Is the CCSD density matrix that of any state? Bismuthine (BiH₃) with Bi–H at 3.1 Å, (8e, 7o)

The model geometry is C3v, with these bond lengths in Å: each Bi–H 1.80. Angle: H1–Bi–H2 90°. From there Bi–H1, Bi–H2 and Bi–H3 are set to 3.1 Å, the pieces moving rigidly. H is the Coulomb Hamiltonian of 8 electrons in the 7 natural orbitals of a ¹A′ CASSCF/def2-SVP (core potential on Bi) solution, with 9 inner orbitals (6 a′, 3 a″) kept full. This finite model is defined by its integrals in double precision, and its lower bounds say nothing about the continuum.

Orbitals (Cs labels; main atomic weights):
1 (a′): Bi 6s
2 (a′): σ(Bi–H); H 1s 50%, Bi 6p 49%
3 (a′): σ(Bi–H1); Bi 6p 48%, H1 1s 34%
4 (a″): σ(Bi–H2, Bi–H3); H2/H3 1s 51%, Bi 6p 48%
5 (a′): σ*(Bi–H1); Bi 6p 51%, H1 1s 32%
6 (a″): σ*(Bi–H2, Bi–H3); Bi 6p 51%, H2/H3 1s 48%
7 (a′): σ*(Bi–H); Bi 6p 50%, H 1s 48%

The determinant Φ with occupations |2222000⟩ lies at −214.8662 hartree. E is H's lowest singlet eigenvalue, in millihartree (mEh) from there, and −E will be called the correlation energy. Which positivity conditions do the CCSD moments break, and does that take the CCSD energy below E?

Energy bounds are rounded outwards (lower ones down, upper ones up), and the Hartree–Fock, MP2, CCSD and CCSD(T) energies towards E. The bounds' gaps, and the percentages that follow, come from the printed numbers.

⟨H⟩ is linear in the one- and two-electron density matrices (the moments), so its minimum under conditions that every state obeys is a lower bound, here certified in interval arithmetic. The minimizing moments are called the optimum. With annihilators a, occupations n = a†a and their total N, ⟨B†B⟩ ≥ 0 for any linear combination B of monomials aa (D), a†a† (Q) or a†a (G). For aaa (T1) or a†aa (T2), the three-electron terms cancel in ⟨B†B + BB†⟩ ≥ 0. The moments are spin-invariant, and obey the sum rules ⟨X(N − 8)⟩ = ⟨XS_z⟩ = 0 for X = 1 or a†a.

Full CI (260 ¹A′ functions) gives a state Ψ with the leading weights |2222000⟩ 0.410, |2112101⟩ 0.086, |2121011⟩ 0.086, |2220020⟩ 0.065, |2202200⟩ 0.065, |2211110⟩ 0.058. Ψ proves E ≤ −247.128 and is numerically exact, so a lower bound's gap to that is its own slack. MP2, CCSD (iterated from the CISD amplitudes) and CCSD(T) are floating-point values for the same H, on the restricted Hartree–Fock solution that Φ relaxes to. Its HOMO–LUMO gap is 0.28 hartree. In mEh from Φ, it lies at −2.720, MP2 at −129.885, CCSD at −278.903 and CCSD(T) at −279.760.

The CCSD moments are symmetrized matrix elements between its left (Λ) and right states. They obey the sum rules and give its energy, but since the two states differ, squares need not be positive. Like the optima, they are uncertified. In this selection, n with no arrow counts both spins, and S is an orbital's spin.
rounded mean of | Ψ | CCSD | DQG+T1+T2 | DQG
n₁ | 1.998 | 1.999 | 1.998 | 1.995
n₂ | 1.511 | 0.982 | 1.511 | 1.523
n₃, n₄ | 1.508 | 0.976 | 1.508 | 1.518
n₅, n₆ | 0.493 | 1.025 | 0.493 | 0.484
n₇ | 0.488 | 1.018 | 0.489 | 0.479
a†₆↑a†₆↓a₄↓a₄↑ | −0.286 | −0.448 | −0.286 | −0.312
a†₇↑a†₇↓a₂↓a₂↑ | −0.254 | −0.545 | −0.254 | −0.281
a†₅↑a†₅↓a₂↓a₂↑ | −0.062 | 0.197 | −0.062 | −0.073
S₂·S₃ | −0.080 | −0.099 | −0.083 | −0.082
S₅·S₇ | −0.080 | −0.099 | −0.082 | −0.083

An eigenvalue is the least value of a condition's mean square over B with coefficients of norm 1. For the CCSD moments:
condition | eigenvalue | its operator B
D | −0.44 | 0.41 a₄↓a₃↑ − 0.41 a₄↑a₃↓ + 0.40 a₆↓a₅↑ − 0.40 a₆↑a₅↓ − 0.29 a₄↓a₂↑ + …
Q | −0.44 | 0.41 a†₅↑a†₆↓ − 0.41 a†₅↓a†₆↑ + 0.41 a†₃↑a†₄↓ − 0.41 a†₃↓a†₄↑ − 0.29 a†₆↑a†₇↓ + …
G | −1.1 | 0.29 n₃↑ + 0.29 n₃↓ + 0.29 n₄↑ + 0.29 n₄↓ + 0.29 n₂↑ + …
T1 | −0.63 | 0.60 a₇↓a₇↑a₅↑ + 0.52 a₆↓a₆↑a₅↑ − 0.34 a₅↑a₃↓a₃↑ + 0.21 a₆↑a₄↑a₃↓ + 0.19 a₇↓a₃↑a₂↑ + …
T2 | −1.4 | 0.31 n₇↓a₇↑ − 0.28 n₂↑a₇↑ − 0.27 n₂↓a₇↑ − 0.26 n₃↑a₇↑ − 0.26 n₄↑a₇↑ + …

CCSD violates D, for example on orbitals 2 [σ(Bi–H)] and 7 [σ*(Bi–H)]. Take B₁ = a₇↓a₇↑ and B₂ = a₂↓a₂↑.
rounded mean of | Ψ | CCSD
B₁†B₁ = n₇↑n₇↓ | 0.125 | 0.236
B₂†B₂ = n₂↑n₂↓ | 0.636 | 0.218
B₁†B₂ = a†₇↑a†₇↓a₂↓a₂↑ | −0.254 | −0.545
In the last column the cross term's size exceeds the Cauchy–Schwarz limit √(0.236×0.218) = 0.227. For B = B₁ + B₂, ⟨B†B⟩ = 0.236 + 0.218 − 2×0.545 = −0.636, against 0.253 in Ψ.

CCSD violates Q, for example on orbitals 2 [σ(Bi–H)] and 7 [σ*(Bi–H)]. Take B₁ = a†₂↑a†₂↓ and B₂ = a†₇↑a†₇↓.
rounded mean of | Ψ | CCSD
B₁†B₁ = (1−n₂↑)(1−n₂↓) = 1 − n₂↑ − n₂↓ + n₂↑n₂↓ | 0.125 | 0.236
B₂†B₂ = (1−n₇↑)(1−n₇↓) = 1 − n₇↑ − n₇↓ + n₇↑n₇↓ | 0.636 | 0.218
B₁†B₂ = a₂↓a₂↑a†₇↑a†₇↓ = a†₇↑a†₇↓a₂↓a₂↑ | −0.254 | −0.545
In the last column the cross term's size exceeds the Cauchy–Schwarz limit √(0.236×0.218) = 0.227. For B = B₁ + B₂, ⟨B†B⟩ = 0.236 + 0.218 − 2×0.545 = −0.636, against 0.253 in Ψ.

CCSD violates G, for example on orbitals 3 [σ(Bi–H1)], 4 [σ(Bi–H2, Bi–H3)], 5 [σ*(Bi–H1)] and 6 [σ*(Bi–H2, Bi–H3)]. Take B₁ = a†₃↑a₆↑ and B₂ = a†₅↓a₄↓.
rounded mean of | Ψ | CCSD
B₁†B₁ = (1−n₃↑)n₆↑ = n₆↑ − n₃↑n₆↑ | 0.085 | 0.142
B₂†B₂ = n₄↓(1−n₅↓) = n₄↓ − n₄↓n₅↓ | 0.593 | 0.117
B₁†B₂ = a†₆↑a₃↑a†₅↓a₄↓ = −a†₅↓a†₆↑a₄↓a₃↑ | −0.157 | −0.411
In the last column the cross term's size exceeds the Cauchy–Schwarz limit √(0.142×0.117) = 0.129. For B = B₁ + B₂, ⟨B†B⟩ = 0.142 + 0.117 − 2×0.411 = −0.563, against 0.364 in Ψ.

CCSD violates T1, for example on orbitals 5 [σ*(Bi–H1)], 6 [σ*(Bi–H2, Bi–H3)] and 7 [σ*(Bi–H)]. For B = a₇↑a₆↑a₅↑ (braces are anticommutators), {B†, B} = n₅↑n₆↑n₇↑ + (1−n₅↑)(1−n₆↑)(1−n₇↑) = 1 − n₅↑ − n₆↑ − n₇↑ + n₅↑n₆↑ + n₅↑n₇↑ + n₆↑n₇↑ has the mean 0.429 in Ψ, but −0.429 in CCSD.

CCSD violates T2, for example on orbitals 2 [σ(Bi–H)], 5 [σ*(Bi–H1)] and 6 [σ*(Bi–H2, Bi–H3)]. For B = a†₂↓a₆↑a₅↑, {B†, B} = (1−n₂↓)n₅↑n₆↑ + n₂↓(1−n₅↑)(1−n₆↑) = n₂↓ − n₂↓n₅↑ − n₂↓n₆↑ + n₅↑n₆↑ has the mean 0.475 in Ψ, but −0.566 in CCSD.

The lower bounds L are:
conditions | L | gap over −E | seconds
DQ | −505.012 | 104% | 0.1
DQG | −256.614 | 3.8% | 0.2
DQG+T1 | −250.288 | 1.3% | 0.4
DQG+T1+T2 | −247.483 | 0.14% | 2.1
Each comes with an identity ⟨H⟩ − L = a sum of squares, which holds for any moments that obey the sum rules. Split by condition, the certificates found give, in mEh:
certificate | moments | D | Q | G | T1 | T2 | rounding | ⟨H⟩ − L
DQ | Ψ | 46.208 | 211.675 | – | – | – | 0.001 | 257.884
DQ | CCSD | 23.169 | 202.939 | – | – | – | 0.001 | 226.109
DQG | Ψ | 1.239 | 1.565 | 6.682 | – | – | 0.000 | 9.486
DQG | CCSD | −9.121 | −17.886 | 4.717 | – | – | 0.001 | −22.289
DQG+T1 | Ψ | 0.000 | 0.237 | 0.966 | 1.956 | – | 0.001 | 3.160
DQG+T1 | CCSD | 0.000 | −13.627 | −24.834 | 9.844 | – | 0.002 | −28.615
DQG+T1+T2 | Ψ | 0.014 | 0.011 | 0.024 | 0.029 | 0.276 | 0.001 | 0.355
DQG+T1+T2 | CCSD | −1.531 | −29.661 | −3.120 | −2.277 | 5.167 | 0.002 | −31.420

DQG already shows that CCSD is below E, and DQG+T1+T2 puts it at least 31.420 mEh below (about 13% of −E). The most negative term of the DQG certificate is from Q. DQG already shows that CCSD(T) is below E, and DQG+T1+T2 puts it at least 32.277 mEh below (about 13% of −E). MP2 is at least 117.243 mEh above E (about 47% of −E).